A one-dimensional cluster A₄B₂ with contact forces

The real line holds four bosons A of mass 3 and two bosons B of mass 2. H = Σpᵢ²/2mᵢ + Σgᵢⱼδ(xᵢ − xⱼ) over 15 pairs (ħ = 1), where g(AA) = −1, g(AB) = −1 and g(BB) = 1. Is A₄B₂ stable, and where is the bottom E of its spectrum?

Decimal bounds, including those on the margin of stability, are rounded outwards (lower ones down, upper ones up). Percentages come from the printed bounds.

A pair of reduced mass μ has the cusp exp(−κ|x|), with κ = −μg: κ(AA) = 1 × 3/2 = 3/2, κ(AB) = 1 × 6/5 = 6/5 and κ(BB) = −1 × 1 = −1. So A₂ is bound at −½ × 3/2 × 1 = −3/4 and AB is bound at −½ × 6/5 × 1 = −3/5.

Hall–Post: the internal kinetic energy is the sum of the pairs' relative ones with weights (mᵢ + mⱼ)/16, and each weight divides that pair's energy. Dropping the BB repulsion leaves E ≥ −6 × (3/4)/(3/8) − 8 × (3/5)/(5/16) = −684/25 = −27.3600.

Barta: E is at least the least Hψ/ψ of any positive ψ. The product ψ of the 15 cusps cancels every δ, and decays in each gap at the rate a = Σκ of the pairs spanning it. With vᵢ = −∂ᵢ ln ψ/mᵢ, the nine orderings up to reflection have
ordering | a | v | Hψ/ψ = −Σ½mv² | probability
AAAABB | 69/10, 54/5, 117/10, 48/5, 19/5 | −23/10, −13/10, −3/10, 7/10, 29/10, 19/10 | −584/25 | 0.1093
AAABAB | 69/10, 54/5, 117/10, 83/10, 19/5 | −23/10, −13/10, −3/10, 17/10, 3/2, 19/10 | −512/25 | 0.1264
AAABBA | 69/10, 54/5, 117/10, 83/10, 69/10 | −23/10, −13/10, −3/10, 17/10, 7/10, 23/10 | −548/25 | 0.0696
AABAAB | 69/10, 54/5, 49/5, 83/10, 19/5 | −23/10, −13/10, 1/2, 1/2, 3/2, 19/10 | −452/25 | 0.1509
AABABA | 69/10, 54/5, 49/5, 83/10, 69/10 | −23/10, −13/10, 1/2, 1/2, 7/10, 23/10 | −488/25 | 0.0831
AABBAA | 69/10, 54/5, 49/5, 54/5, 69/10 | −23/10, −13/10, 1/2, −1/2, 13/10, 23/10 | −536/25 | 0.0319
ABAAAB | 69/10, 83/10, 49/5, 83/10, 19/5 | −23/10, −7/10, −1/2, 1/2, 3/2, 19/10 | −404/25 | 0.1964
ABAABA | 69/10, 83/10, 49/5, 83/10, 69/10 | −23/10, −7/10, −1/2, 1/2, 7/10, 23/10 | −88/5 | 0.0541
BAAAAB | 19/5, 83/10, 49/5, 83/10, 19/5 | −19/10, −3/2, −1/2, 1/2, 3/2, 19/10 | −368/25 | 0.1783
The least value, in AAAABB, proves E ≥ −584/25 = −23.3600. The probabilities go as 1/Πa, halved for AABBAA, ABAABA and BAAAAB with no separate mirror image, and averaging with their unrounded values gives E ≤ −18.4527.

The v need not be a gradient. Squaring ∂ᵢ + mᵢvᵢ proves E ≥ −max Σ½mv² whenever the separation speeds of two neighbours, before and after their exchange, add up to at least −2g: 2 for AA, 2 for AB and −2 for BB. The optimum rounds to this, with v reversed and negated in mirror images.
ordering | v | Σ½mv²
AAAABB | −2.17, −1.17, −0.17, 0.83, 2.51, 1.51 | 18.7736
AAABAB | −2.22, −1.22, −0.22, 1.23, 1.55, 1.97 | 18.69535
AAABBA | −2.18, −1.18, −0.18, 1.55, 0.55, 2.13 | 18.77615
AABAAB | −2.27, −1.27, 0.01, 0.56, 1.56, 2.14 | 18.8492
AABABA | −2.25, −1.25, 0.24, 0.51, 0.84, 2.26 | 18.75225
AABBAA | −2.17, −1.17, 0.5, −0.5, 1.17, 2.17 | 18.7334
ABAAAB | −2.31, −1.18, −0.46, 0.54, 1.54, 2.24 | 18.72635
ABAABA | −2.31, −1.01, −0.5, 0.5, 1.01, 2.31 | 18.7985
BAAAAB | −2.37, −1.5, −0.5, 0.5, 1.5, 2.37 | 18.7338
In ABAAAB, for instance, AB has 1.13 + 0.87 = 2 with BAAAAB, BA has 0.72 + 1.28 = 2 with AABAAB, AA has 2 × 1 = 2 and AB has 0.7 + 1.3 = 2 with ABAABA. Hence E ≥ −18.8492.

For an upper bound, let the rate in a gap depend freely on the two groups that it separates: a = 6.8 for A–A₃B₂, 4.2 for B–A₄B, 10.6 for A₂–A₂B₂, 8.7 for AB–A₃B, 9.1 for B₂–A₄, 11.3 for A₃–AB₂ and 10.2 for A₂B–A₂B.
ordering | probability | v | Σ½mv² | contacts Σga
AAAABB | 0.1274 | −34/15, −19/15, −7/30, 11/15, 2.45, 2.1 | 21.41 | −6.8 − 10.6 − 11.3 − 9.1 + 4.2 = −33.6
AAABAB | 0.1332 | −34/15, −19/15, −7/30, 1.3, 1.5, 2.1 | 19.67 | −6.8 − 10.6 − 11.3 − 8.7 − 4.2 = −41.6
AAABBA | 0.0823 | −34/15, −19/15, −7/30, 1.3, 0.95, 34/15 | 20.49 | −6.8 − 10.6 − 11.3 + 8.7 − 6.8 = −26.8
AABAAB | 0.1476 | −34/15, −19/15, 0.2, 0.5, 1.5, 2.1 | 18.31 | −6.8 − 10.6 − 10.2 − 8.7 − 4.2 = −40.5
AABABA | 0.0912 | −34/15, −19/15, 0.2, 0.5, 0.95, 34/15 | 19.14 | −6.8 − 10.6 − 10.2 − 8.7 − 6.8 = −43.1
AABBAA | 0.0374 | −34/15, −19/15, 0.2, −0.2, 19/15, 34/15 | 20.31 | −6.8 − 10.6 + 10.2 − 10.6 − 6.8 = −24.6
ABAAAB | 0.1798 | −34/15, −0.95, −0.5, 0.5, 1.5, 2.1 | 17.14 | −6.8 − 8.7 − 10.2 − 8.7 − 4.2 = −38.6
ABAABA | 0.0555 | −34/15, −0.95, −0.5, 0.5, 0.95, 34/15 | 17.97 | −6.8 − 8.7 − 10.2 − 8.7 − 6.8 = −41.2
BAAAAB | 0.1456 | −2.1, −1.5, −0.5, 0.5, 1.5, 2.1 | 16.32 | −4.2 − 8.7 − 10.2 − 8.7 − 4.2 = −36
The unrounded entries give E ≤ −18.6260, and sums of 3, 8 and 24 such functions, which lack in–out correlation between identical particles, give −18.6633, −18.6758 and −18.6784 (0.68 s).

Against E ≤ −18.6784, relative gaps are 46% for Hall–Post, 25% for Barta and 0.43% for the unrounded v, whose bound is −18.7589 (60 ms). Dropping the BB repulsion lowers that to −20.496. Uncertified, the optimum's multipliers (and the trial state) give probability 0.167 (0.176) to ABAAAB, 0.147 (0.149) to AABAAB and 0.141 (0.138) to AAABAB, the trial state's three likeliest orderings, while ⟨δ⟩ is 3.13 (3.13) for AA, 2.52 (2.52) for AB and 1.46 (1.57) for BB.

The same bound on the fragments gives thresholds of at least −13.7836 for B + A₄B, at least −9.4928 for A + A₃B₂, −15/2 for B₂ + A₄, at least −7.3421 for AB + A₃B, at least −5.1950 for A₂B + A₂B, at least −4.5587 for A₂ + A₂B₂ and at least −4.0020 for A₃ + AB₂. So A₄B₂ is stable, by at least 4.8948, or about 26% of |E|.